Electrons at fillings 1/9, 2/7 and 1/2 of the n = 3 Landau level, in an inversion layer

Spin-polarized electrons on the infinite plane are confined to the n = 3 Landau level, with ν particles per flux quantum. Lengths are in magnetic lengths ℓ, and energies in e²/ℓ. The Coulomb law is averaged over a frozen Fang–Howard profile of density ∝ z² exp(−z/0.15). The pair potential v(r) has the transform v̂(k) = (2π/k)(8 + 1.35k + 0.0675k²)/(8(1 + 0.15k)³). The level's form factor is F = 1 − (3/2)x + (3/8)x² − (1/48)x³, with x = k². We bound ε, the least interaction energy per particle less the uniform mean field, in this projected model.

Bounds are rounded outwards: lower ones and their terms down, and upper ones (the trial states' energies) up. Gaps and percentages come from the printed numbers.

The guiding centres Rⱼ have a structure factor s = ⟨|Σⱼ exp(ik·Rⱼ)|²⟩/N ≥ 0, averaged over angles and without the mean density's peak. Write x = k² and [f] = ∫s f exp(−x/2) dx. A particle has on average aₘ = 2ν − 2(−1)ᵐ + [Lₘ] ≥ 0 partners of relative angular momentum m, with Laguerre's Lₘ(x). The statistics make aₘ = 0 for even m. With U = (1 − (3/2)x + (3/8)x² − (1/48)x³)² v̂/(4π), ε = ε₀ + [U]/2, where ε₀ = −½∫U exp(−x/2) dx = −0.27905, rounded down. Since s ≥ 0, any W ≤ U has [W] ≤ [U]. A certificate is a W whose moment the constraints bound from below. Interval arithmetic proves each inequality for all x > 0.

Those are the pair constraints. For three-fermion operators O, ⟨O†O + OO†⟩ ≥ 0 gives matrix conditions on the same unknowns. T2 is for a pair with odd m and a hole with angular momentum j about it, up to some m + j. Its diagonal is aₘ/4 + [ψ] ≥ 1, where ψ = 2(i!/(i + l)!) xˡ Lᵢ⁽ˡ⁾(x)² exp(−x/2), i = min(m, j) and l = |m − j|. T1 is for three particles, up to some total angular momentum, and starts with 3a₁ + a₃ ≥ 16 − 16/(3ν).

ν = 1/9.
W = 0.043L₀ + 0.014L₂ + 0.007L₃ + 0.019L₄ + 0.016L₅ + 0.027L₆ + 0.009L₇ = 0.135 − 0.43x + 0.903x²/2 − 1.098x³/6 + 0.819x⁴/24 − 0.367x⁵/120 + 0.09x⁶/720 − 0.009x⁷/5040 ≤ U

x | 0.5 | 0.9 | 2 | 3.8 | 7 | 9.4 | 15
U | 0.0683 | 0.0016 | 0.1108 | 0.0296 | 0.3121 | 0.6243 | 3.217
W | 0.0120 | 0.0010 | 0.0729 | 0.0273 | 0.2477 | 0.6227 | 1.526

So [W] = 0.142 − 0.27ν + 0.007a₃ + 0.016a₅ + 0.009a₇, and ε ≥ −0.27905 + 0.05600 = −0.22305.

ν = 2/7. Use T2 for m = 3 and j = 0, with ψ = (1/3)x³ exp(−x/2). The optimum with pair constraints alone violates it, with a₃/4 + [ψ] = 0.958.
W = 0.0264L₀ + 0.0134L₂ + 0.00085L₃ + 0.0119L₄ + 0.0075L₅ + 0.0208L₆ + 0.0054L₇ + 0.0034ψ = 0.08625 − 0.27705x + 0.58775x²/2 − 0.72845x³/6 + 0.5504x⁴/24 − 0.2457x⁵/120 + 0.0586x⁶/720 − 0.0054x⁷/5040 + 0.0034ψ ≤ U

x | 0.5 | 0.9 | 2 | 4.6 | 7 | 10.5 | 15
U | 0.0683 | 0.0016 | 0.1108 | 7×10⁻⁶ | 0.3121 | 0.4716 | 3.217
W | 0.0075 | 0.0008 | 0.0462 | −0.0005 | 0.2590 | 0.4688 | 2.488

So [W] = 0.1209 − 0.1725ν + 0.0075a₅ + 0.0054a₇ + 0.0034(a₃/4 + [ψ] − 1), and ε ≥ −0.27905 + 0.03580 = −0.24325.

ν = 1/2. Use T2 for m = 5 and j = 1, with ψ = (1/60)x⁴(5 − x)² exp(−x/2). The optimum with pair constraints alone violates it, with a₅/4 + [ψ] = 0.380.
W = 0.0169L₀ + 0.0118L₂ + 0.0072L₄ + 0.00165L₅ + 0.017L₆ + 0.0034L₇ + 0.0066ψ = 0.05795 − 0.18645x + 0.3979x²/2 − 0.5043x³/6 + 0.38945x⁴/24 − 0.17505x⁵/120 + 0.0408x⁶/720 − 0.0034x⁷/5040 + 0.0066ψ ≤ U

x | 0.5 | 0.8 | 2 | 4.9 | 7 | 11.3 | 15
U | 0.0683 | 0.0004 | 0.1108 | 0.0056 | 0.3121 | 0.2550 | 3.217
W | 0.0050 | −0.0002 | 0.0308 | 0.0054 | 0.2593 | 0.2495 | 2.628

So [W] = 0.1023 − 0.1159ν + 0.0034a₇ + 0.0066(a₅/4 + [ψ] − 1), and ε ≥ −0.27905 + 0.02217 = −0.25688.

Upper bounds come from Hartree–Fock states. Uniform occupation gives νε₀, and each density wave adds its direct energy less its exchange.

State | ν = 1/9 | ν = 2/7 | ν = 1/2
uniform occupation | −0.0310 | −0.0797 | −0.1395
stripes | −0.1649 (period 7.4) | −0.2090 (period 7) | −0.2352 (period 7.2)
triangular Wigner crystal | −0.1954 | −0.1904 | −0.2243
triangular crystal of 2-particle bubbles | −0.1573 | −0.2137 | −0.2172
triangular crystal of 3-particle bubbles | −0.0937 | −0.2187 | −0.2273
triangular crystal of 4-particle bubbles | – | −0.2014 | −0.2334
triangular crystal of 5-particle bubbles | – | −0.1727 | −0.2325

Optimized lower bounds follow, first from the pair constraints up to a given m, and last with one group of them left out.

Constraints | ν = 1/9 | ν = 2/7 | ν = 1/2 | Time
s ≥ 0 alone | −0.2791 | −0.2791 | −0.2791 | –
m ≤ 1 | −0.2791 | −0.2791 | −0.2791 | 0.05 s
m ≤ 3 | −0.2791 | −0.2791 | −0.2791 | 0.05 s
m ≤ 5 | −0.2791 | −0.2791 | −0.2791 | 0.07 s
m ≤ 7 | −0.2221 | −0.2432 | −0.2587 | 0.1 s
m ≤ 11 | −0.2061 | −0.2398 | −0.2584 | 0.1 s
m ≤ 15 | −0.2047 | −0.2398 | −0.2584 | 0.2 s
m ≤ 19 | −0.2046 | −0.2398 | −0.2583 | 0.2 s
pairs and T1 to 15 | −0.2046 | −0.2398 | −0.2498 | 0.4 s
pairs and T2 to 4 | −0.2046 | −0.2396 | −0.2583 | 0.2 s
pairs and T2 to 10 | −0.2046 | −0.2357 | −0.2501 | 0.5 s
pairs and T1 to 15 and T2 to 16 | −0.2046 | −0.2350 | −0.2480 | 1.5 s
m ≤ 19 without the statistics' zeros | −0.2046 | −0.2398 | −0.2586 | –
m ≤ 19 without aₘ ≥ 0 | −0.2424 | −0.2496 | −0.2584 | –

With gaps relative to the best trial state's gain over uniform occupation:
At ν = 1/9, −0.2046 ≤ ε ≤ −0.1954 (5.6%); T1 and T2 add nothing visible to the pair constraints.
At ν = 2/7, −0.2350 ≤ ε ≤ −0.2187 (12%); T1 and T2 close 23% of the gap that pairs leave.
At ν = 1/2, −0.2480 ≤ ε ≤ −0.2352 (13%); T1 and T2 close 45% of the gap that pairs leave.

The first amplitudes at the relaxations' optima are uncertified, and 0 means under 0.0005.

m | 1 | 3 | 5 | 7
pseudopotential Vₘ | 0.319 | 0.282 | 0.257 | 0.221
ν = 1/9: aₘ with pair constraints | 0 | 0 | 0 | 0
with T1 and T2 | 0 | 0 | 0 | 0
in the best trial state | 0 | 0.0007 | 0.01 | 0.06
ν = 2/7: aₘ with pair constraints | 1.57 | 0 | 0 | 0
with T1 and T2 | 1.41 | 0.22 | 0 | 0
in the best trial state | 1.50 | 0.52 | 0.16 | 0.48
ν = 1/2: aₘ with pair constraints | 1.71 | 2.78 | 0.13 | 0
with T1 and T2 | 2.09 | 1.52 | 1.23 | 1.04
in the best trial state | 2.23 | 1.44 | 1.34 | 1.63